Bound states of a network with twelve attractive vertices and one lead

The wires are AB, AC, BE, GH, HK, JM, LN of length 1; CD, DF, DG, EM, FI, IJ, IL of length 2. A half-infinite lead starts at H. A continuous ψ has the energy ∫ψ′² + Σαψ(vertex)², with α = −1 at A, B, C, D, E, F, G, I, J, L, M and N; α = 0 at H and K. Count the levels λ = −κ² below the continuum, and bound them.

Bounds on λ and κ are rounded outwards (lower ones down, upper ones up), and for the supersolution κ coth κℓ is rounded down and κ/sinh κℓ up. Percentages and factors come from the printed bounds, and are rounded up.

For given vertex values, named after the vertices, the least energy is approached with ψ linear on the wires and nearly constant on the leads:

A² + B² + C²/2 + D²/2 + E²/2 + G²/2 + 2H² + I²/2 + J²/2 + K² + L²/2 + M²/2 − 2AB − 2AC − 2BE − CD − DF − DG − EM − FI − 2GH − 2HK − IJ − IL − 2JM − 2LN
= (K − H)² + (H − G)² − (1/2)(G + D)² + (A − B − C)² − (1/2)(C + 2B + D)² + 2(B + D/2 − E/2)² + (D + E/2 − F/2)² − (1/4)(E − F + 2M)² + (1/2)(J − I − 2M)² + (1/2)(L − I − 2N)² − 2(N + I/2)² − (1/2)(M + F + 2I)² + (1/2)(F + I)² + (3/2)I².

With five negative squares, there are exactly five negative levels.

Cutting every wire at its midpoint lowers all levels, and forcing ψ = 0 at a vertex's neighbours raises the lowest. Either way, each attractive vertex is left at the centre of a star, whose κ solves one equation.

vertex | cut star | pinned star
A, B | κ[2 tanh(κ/2)] = 1, κ ≤ 1.044 | unbound: Σ1/ℓ = 2 ≥ 1
C, E, G, J, L, M | κ[tanh(κ/2) + tanh(κ)] = 1, κ ≤ 0.888 | unbound: Σ1/ℓ = 3/2 ≥ 1
D, I | κ[3 tanh(κ)] = 1, κ ≤ 0.612 | unbound: Σ1/ℓ = 3/2 ≥ 1
F | κ[2 tanh(κ)] = 1, κ ≤ 0.772 | unbound: Σ1/ℓ = 1 ≥ 1
N | κ[tanh(κ/2)] = 1, κ ≤ 1.544 | unbound: Σ1/ℓ = 1 ≥ 1

So λ₁ ≥ −2.39. No pinned star binds, though the network does.

For given vertex values, the least energy plus κ²∫ψ² is a quadratic form. Its matrix Q has the diagonal α + κ×(leads) + Σκ coth κℓ and the off-diagonals −κ/sinh κℓ. At κ = 1.17, (κ coth κℓ, κ/sinh κℓ) is (1.419, 0.804) for ℓ = 1; (1.191, 0.228) for ℓ = 2. Rounded down and applied to (1, 1, 1, 1, 1, 1, 1, 1, 3, 1, 1, 26, 1, 50), Q gives

A: 1.838×1 − 0.804×(1 + 1) = 0.23
B: 1.838×1 − 0.804×(1 + 1) = 0.23
C: 1.610×1 − 0.804×1 − 0.228×1 = 0.578
D: 2.573×1 − 0.228×(1 + 1 + 1) = 1.889
E: 1.610×1 − 0.804×1 − 0.228×1 = 0.578
F: 1.382×1 − 0.228×(1 + 3) = 0.47
G: 1.610×1 − 0.228×1 − 0.804×1 = 0.578
H: 4.008×1 − 0.804×(1 + 1) = 2.4
I: 2.573×3 − 0.228×(1 + 1 + 26) = 1.335
J: 1.610×1 − 0.228×3 − 0.804×1 = 0.122
K: 1.419×1 − 0.804×1 = 0.615
L: 1.610×26 − 0.228×3 − 0.804×50 = 0.976
M: 1.610×1 − 0.228×1 − 0.804×1 = 0.578
N: 0.419×50 − 0.804×26 = 0.046

Such a positive vector with no negative row (a supersolution) makes Q positive semidefinite, so λ₁ ≥ −1.3689. In general Q has one negative pivot for each level below −κ². Take the pivots from A to N.

At κ = 1.161 they are 1.83, 1.47, 1.16, 2.50, 1.12, 1.35, 1.58, 3.58, 2.51, 1.58, 1.23, 1.58, 1.14, 0.00092, and at 1.16 the negative one is N's −0.00046, so −1.3480 ≤ λ₁ ≤ −1.3456.
At κ = 0.924 they are 1.54, 1.05, 0.516, 1.74, 0.159, 0.880, 1.17, 2.82, 1.81, 1.19, 1.00, 1.19, 0.021, −0.410, and at 0.923 the negative ones are M's −0.015 and N's −0.31, so −0.8538 ≤ λ₂ ≤ −0.8519.
At κ = 0.735 they are 1.35, 0.726, −0.163, 2.23, 2.29, 0.544, 0.886, 2.14, 1.21, 0.886, 0.781, 0.873, −0.010, 0.249, and at 0.734 the negative ones are C's −0.17, M's −0.014 and N's −0.053, so −0.5403 ≤ λ₃ ≤ −0.5387.
At κ = 0.595 they are 1.23, 0.508, −0.922, 1.32, 0.782, 0.273, 0.578, 1.29, 0.359, 0.388, −0.043, 10.1, −0.582, 0.084, and at 0.594 the negative ones are C's −0.93, K's −0.13, M's −0.61 and N's −0.067, so −0.3541 ≤ λ₄ ≤ −0.3528.
At κ = 0.382 they are 1.10, 0.227, −3.55, 0.839, 0.102, −0.717, 0.878, 1.39, 0.404, 0.130, −2.07, 1.09, −0.562, 0.019, and at 0.381 the negative ones are C's −3.6, F's −0.74, K's −2.3, M's −0.59 and N's −0.062, so −0.14593 ≤ λ₅ ≤ −0.14516.

Against those upper bounds, κ² of the deepest cut stars overstates the binding energies by at most 78%, 28%, a factor of 2.1, a factor of 2.3 and a factor of 5.5, and the supersolution, with κ set just above the numerical ground state's, overstates the first by at most 1.8%.

With R the inverse of the zero-energy form's matrix, changing one α by −1/Rᵥᵥ makes that form singular, and a level passes through zero.

vertex | α | Rᵥᵥ | the count becomes
A | −1 | 1 | 6 for α < −2
B | −1 | 8/3 | 6 for α < −11/8 ≈ −1.38
C | −1 | 20/3 | 6 for α < −23/20 ≈ −1.15
D | −1 | 2/3 | 6 for α < −5/2
E | −1 | 20/3 | 6 for α < −23/20 ≈ −1.15
F | −1 | 8/3 | 6 for α < −11/8 ≈ −1.38
G | −1 | −4/3 | 4 for α ≥ −1/4
H | 0 | −1/3 | 4 for α ≥ 3
I | −1 | 2/3 | 6 for α < −5/2
J | −1 | 8/3 | 6 for α < −11/8 ≈ −1.38
K | 0 | 2/3 | 6 for α < −3/2
L | −1 | 0 | 5 for every α
M | −1 | 2/3 | 6 for α < −5/2
N | −1 | −1/3 | 4 for α ≥ 2